Moment hierarchy for the spin-1/2 XYZ model on the columnar dimer cubic lattice, J = (0.2, 1, 0.6), η = 0.8, Δ = 0.2

Spins 1/2 with Pauli matrices X, Y, Z sit on the infinite columnar dimer cubic lattice. Its 3D cell has two sites (A1, A2), and A2(−1,0,0) is A2 shifted by (−1,0,0) cells. Each cell's six bonds form three symmetry classes:
class 1, J₁ = 0.2: A1–A2 (making dimers)
class 2, J₂ = 1: A1–A2(−1,0,0) (making dimers)
class 3, J₃ = 0.6: A1–A1(0,1,0), A1–A1(0,0,1), A2–A2(0,1,0), A2–A2(0,0,1) (making sheets)
H = Σ J (XᵢXⱼ + η YᵢYⱼ + Δ ZᵢZⱼ) counts each bond once, with η = 0.8 and Δ = 0.2. Bound the ground-state energy per site, e.

Bounds and proved ranges are rounded outwards (lower ends down, upper ends up). Gaps and percentages come from the printed numbers.

Let x₁, x₂, x₃ be the means of ⟨XX⟩ over each class, y₁, y₂, y₃ those of ⟨YY⟩ over each class and z₁, z₂, z₃ those of ⟨ZZ⟩ over each class. Then e = 0.1 x₁ + 0.5 x₂ + 1.2 x₃ + 0.08 y₁ + 0.4 y₂ + 0.96 y₃ + 0.02 z₁ + 0.1 z₂ + 0.24 z₃. One bond splits into blocks with ZZ = −1 and 1, with levels −0.4, 0.32, 0, 0.08 in class 1; −2, 1.6, 0, 0.4 in class 2; −1.2, 0.96, 0, 0.24 in class 3. Term by term, e ≥ −(1/2) × 0.4 − (1/2) × 2 − 2 × 1.2 = −3.6000.

Any state bounds e from above. These repeat a unit along the given cell vectors, perhaps with commuting or disjoint gates on top, so that interval arithmetic can evaluate them on the infinite lattice.
optimized unit | repeated by | e ≤
four unentangled spins | (1,0,0) (0,1,1) (0,1,−1) | −1.8 + 10⁻⁶
four spins with 12 commuting gates exp(−iθSᶻSᶻ), one a bond, in local axes | (1,0,0) (0,1,1) (0,1,−1) | −1.9058
one 16-site cluster | (1,0,2) (1,0,−2) (0,2,0) | −1.8877
one 16-site cluster joined by four 4-site gates | (1,0,2) (1,0,−2) (0,2,0) | −1.9105

The matrix ⟨P†Q⟩ over any list of operators is positive semidefinite in every state. A ground state averaged over symmetries keeps its energy, so entries can be equated under translations and 16 point operations, and many vanish or coincide by spin symmetries and time reversal. Optimizing over the remaining entries, or moments, is a semidefinite program, whose dual certificate is verified in interval arithmetic. The list is centred on A1, with 1 included, and reach is the sum of an operator's sites' distances from the centre, in bonds. For example, with A1, A2, A2(−1,0,0), A1(0,1,0) as sites 0 to 3, the matrix's real part includes
P \ Q | X₀ | X₁ | X₂ | iZ₀Y₂ | iZ₀Y₃
X₀ | 1 | x₁ | x₂ | y₂ | y₃
X₁ | x₁ | 1 | ⟨X₁X₂⟩ | 0 | 0
X₂ | x₂ | ⟨X₁X₂⟩ | 1 | −z₂ | 0
iZ₀Y₂ | y₂ | 0 | −z₂ | 1 | ⟨Y₂Y₃⟩
iZ₀Y₃ | y₃ | 0 | 0 | ⟨Y₂Y₃⟩ | 1

rung | operators added (how many) | moments | e ≥ | relative gap to −1.9105 | seconds
1 | X, Y, Z to reach 1 (21); H's own bond strings to reach 1 (18) | 24 | −2.0507 | 7.3% | <0.1
2 | X, Y, Z to reach 2 (75) | 87 | −2.0507 | 7.3% | <0.1
3 | other Pauli strings on bonds to reach 1 (36) | 87 | −1.9626 | 2.7% | <0.1
4 | products of spins two steps apart to reach 2 (297) | 1050 | −1.9399 | 1.5% | 0.8
5 | three-spin products to reach 2 (405) | 1050 | −1.9295 | 0.99% | 1
6 | X, Y, Z to reach 3 (189); other Pauli strings on bonds to reach 3 (216) | 3894 | −1.9219 | 0.60% | 21
Three-spin products live on connected triples.

Starting from rung 5's −1.9295, each group of operators is either dropped or extended by one shell, and the extensions' gains were used to choose rung 6:
operators | e ≥ if dropped | next reach (how many) | moments | e ≥ if extended
X, Y, Z | −1.9295 | 3 (189) | 3150 | −1.9258
H's own bond strings | −1.9295 | 3 (108) | 2229 | −1.9276
other Pauli strings on bonds | −1.9295 | 3 (216) | 2544 | −1.9246
products of spins two steps apart | −1.9534 | not run | – | –
three-spin products | −1.9399 | not run | – | –
Dropping products of spins two steps apart costs most, 0.0239 or 126% of that rung's gap. Of the extensions that were run, that of other Pauli strings on bonds gains most, 0.0049 or 26% of that rung's gap. Adding other Pauli strings on bonds gained 0.0881 at first, but none of that is lost by dropping them now.

Rung 6 raises the −3.6000 found by hand to −1.9219, with a separate certificate that isn't printed. So −1.9219 ≤ e ≤ −1.9105, which is 0.1105 to 0.1219 below the unentangled state's −1.8. Diagonalizing 16 sites with periods (1,2,−1) (1,−1,1) (0,1,2) gives an uncertified −1.3589, which the upper bound rules out for the infinite lattice. Minimizing and maximizing a mean under rung 5 and e ≤ −1.9105 bounds it too.
symmetry-averaged mean | rung 6, uncertified | best trial state | proved range
x₁ | −0.889 | −0.917 | −0.957 to −0.619
x₂ | −0.939 | −0.957 | −0.983 to −0.807
x₃ | −0.905 | −0.928 | not run
y₁ | −0.051 | 0.000 | not run
y₂ | −0.237 | −0.204 | not run
y₃ | −0.138 | −0.107 | not run
z₁ | −0.030 | 0.000 | not run
z₂ | −0.206 | −0.192 | not run
z₃ | −0.105 | −0.098 | −0.180 to −0.053
XX on A1–A2(0,1,0) (2 steps) | 0.891 | not run | 0.613 to 0.957
XX on A1–A1(0,1,1) (2 steps) | 0.892 | not run | 0.716 to 0.957
XX on A1–A2(0,1,1) (3 steps) | −0.890 | not run | −0.975 to −0.572
XX on A1–A2(−1,1,1) (3 steps) | −0.891 | not run | not run
XX on A1–A1(1,1,1) (4 steps) | 0.891 | not run | not run

At other values of Δ, rung 5 and a state with commuting gates, its repeating unit and angles chosen afresh for each row, give these bounds, beside some of the rung's uncertified means:
Δ | e ≥ | e ≤ | relative gap | z₁ | z₂ | z₃ | XX on A1–A2(0,1,0)
−0.4 | −1.8231 | −1.8174 | 0.31% | −0.02 | −0.09 | −0.05 | 0.97
−0.2 | −1.8492 | −1.8389 | 0.56% | −0.02 | −0.13 | −0.07 | 0.95
0 | −1.8845 | −1.8685 | 0.86% | −0.03 | −0.18 | −0.09 | 0.91
0.4 | −1.9855 | −1.9503 | 1.8% | −0.04 | −0.27 | −0.14 | 0.82
0.6 | −2.0545 | −2.0013 | 2.7% | −0.05 | −0.33 | −0.18 | 0.76
1 | −2.2722 | −2.1205 | 7.2% | −0.39 | −0.63 | −0.49 | 0.38